Lower bounds from smaller clusters, for t t d̄ d̄

Four point charges move in continuous three-dimensional space, with H = Σ pᵢ²/2mᵢ + Σᵢ<ⱼ qᵢqⱼ/rᵢⱼ and ħ = 1. Particles 1 to 4 are t, t, d̄, d̄, with charges +1, +1, −1, −1 and masses 26.58, 26.58, 17.75, 17.75 in muon masses, so that energies are in muonic hartree. Only Coulomb forces act, and nothing decays. E is the bottom of the spectrum, at zero total momentum, with identical particles symmetric in space. Labels such as 13 name groups of particles. Bound E by splitting H.

Bounds are rounded outwards (lower ones down, upper ones up), with the hydrogen molecules' inverse masses rounded down. Gaps, and percentages of them, come from the printed numbers.

If H is split into pieces, E is at least the sum of their ground energies. An attraction −g/r with kinetic energy νk²/2, where the momentum k is conjugate to the separation, has the ground energy −g²/(2ν). An isolated pair has ν = 1/mᵢ + 1/mⱼ:
attracting pairs | g | ν | energy alone
13, 14, 23, 24 | 1 | 1/26.58 + 1/17.75 | −5.321

Drop the repulsions (12, 34) and divide each particle's kinetic energy equally among its attractions. Rounded down, the pairs get ν₁₃ = ν₁₄ = ν₂₃ = ν₂₄ = 0.04698, so E ≥ −½[4 × 1/0.04698] ≥ −42.572. Tuning the shares was found to gain under 1%.

At zero total momentum p₁ can be eliminated, and any combination Σcₙpₙ with cⱼ − cᵢ = 1 (and c₁ = 0) is conjugate to the separation of i and j. A semidefinite program picks
k₁₃ = 0.526p₂ + p₃ + 0.357p₄, ν₁₃ = 0.0679
k₁₄ = 0.526p₂ + 0.357p₃ + p₄, ν₁₄ = 0.0679
k₂₃ = −0.526p₂ + 0.474p₃ − 0.169p₄, ν₂₃ = 0.0679
k₂₄ = −0.526p₂ − 0.169p₃ + 0.474p₄, ν₂₄ = 0.0679
To three decimals, Σνk² is 0.075p₂² + 0.094p₃² + 0.094p₄² + 0.075p₂·p₃ + 0.075p₂·p₄ + 0.075p₃·p₄, and twice the kinetic energy is 0.075p₂² + 0.094p₃² + 0.094p₄² + 0.075p₂·p₃ + 0.075p₂·p₄ + 0.075p₃·p₄. Unrounded, the latter minus the former is positive semidefinite. So E ≥ −½[4 × 1/0.0679] ≥ −29.456.

A triple can also keep part of a repulsion. Each takes a positive part of the kinetic form, which fixes its three ν (rounded here, with their shares of the isolated values; the rest of each is spent in triples that lack that pair). Its energy is at least inf (hφ)/φ for its Hamiltonian h and any φ > 0 (Barta). Here log φ is a polynomial of 255 terms in compactified distances, and Bernstein expansions verify the infimum. With optimized shares:
134 (and likewise 234): potential −0.47/r₁₃ − 0.47/r₁₄ + 0.5/r₃₄, with ν₁₃ = 0.04066 (43%), ν₁₄ = 0.04066 (43%), ν₃₄ = 0.00602 (5.3%). Its pair 13 alone would have −2.716, and the triple is above −2.8988.
123 (and likewise 124): potential −0.53/r₁₃ − 0.53/r₂₃ + 0.5/r₁₂, with ν₁₃ = 0.05043 (54%), ν₂₃ = 0.05043 (54%), ν₁₂ = 0.00447 (5.9%). Its pair 13 alone would have −2.785, and the triple is above −3.2858.
So E ≥ −2 × 2.8988 − 2 × 3.2858 ≥ −12.370.

Alternatively, keep all six forces. At each distance R of its nuclei, a hydrogen molecule's electrons lie above the clamped curve W(R), which includes 1/R and is bounded below separately. Let −ε(s) be the resulting lower bound on the nuclear motion sk²/2 + W, so that ε(0) = 1.1746. Let 3 and 4 play the molecule's electrons, with an inverse mass of at least a = 0.05633, and keep only the relative motion of 1 and 2, whose inverse masses, rounded down, add up to ν = 0.07524. Scaling gives s = ν/a ≥ 1.3, and E ≥ −ε/a = −1.0118/0.05633 ≥ −17.963. Better, give a share θ of the whole potential to this molecule, with a = 0.0552, and the rest to a second, of opposite charges, in which 1 and 2 play the electrons, with inverse mass b = 0.03593. What is left lets the nuclei vibrate with s = (0.07524 − 2b)/a ≥ 0.061 and (0.11266 − 2a)/b ≥ 0.062. So E ≥ −1.1060θ²/a − 1.1055(1 − θ)²/b, whose maximum, near θ = 0.606, is at least −12.135. The value ε = 1.0118 isn't set by the well, but is all that is proved about W beyond R = 170.

From above, 200 correlated Gaussians give E ≤ −11.002, in ball arithmetic. Relative to that energy:
pieces | E ≥ | gap | seconds
pairs, equal shares | −42.572 | 287% | –
pairs, mixed momenta | −29.456 | 168% | 0.02
triples | −12.370 | 12% | 51
one hydrogen molecule | −17.963 | 63% | –
two hydrogen molecules | −12.135 | 10% | –
Thus −12.135 ≤ E ≤ −11.002, from the row for two hydrogen molecules. Triples close 93% of the gap that pairs leave.

The rest is uncertified. The triples' own trial energies add up to −12.320, so up to about 3.7% of their gap comes from bounding them, and the rest from the splitting. With the repulsions dropped, the best triples would give about −28.5. In the Gaussian state the repulsion is 4.81 (12) and 4.70 (34), or 52% of the pairs' gap of 18.454. Each triple's mean in that state exceeds its bound. The last column is the loss, relative to |E|, of the best splitting without that triple and its copies.
triple | mean | excess, over all copies | loss without it
134 (×2) | −2.5336 | 0.7304 | 57%
123 (×2) | −2.9675 | 0.6366 | 66%

The relaxations' optimal ⟨1/r⟩, beside the Gaussian state's:
pairs | coupling | pairs' optimum | triples' optimum | Gaussians
12 | +1 | dropped | 4.8 | 4.81
13, 14, 23, 24 | −1 | 14.7 | 8.4 | 7.88
34 | +1 | dropped | 4.3 | 4.70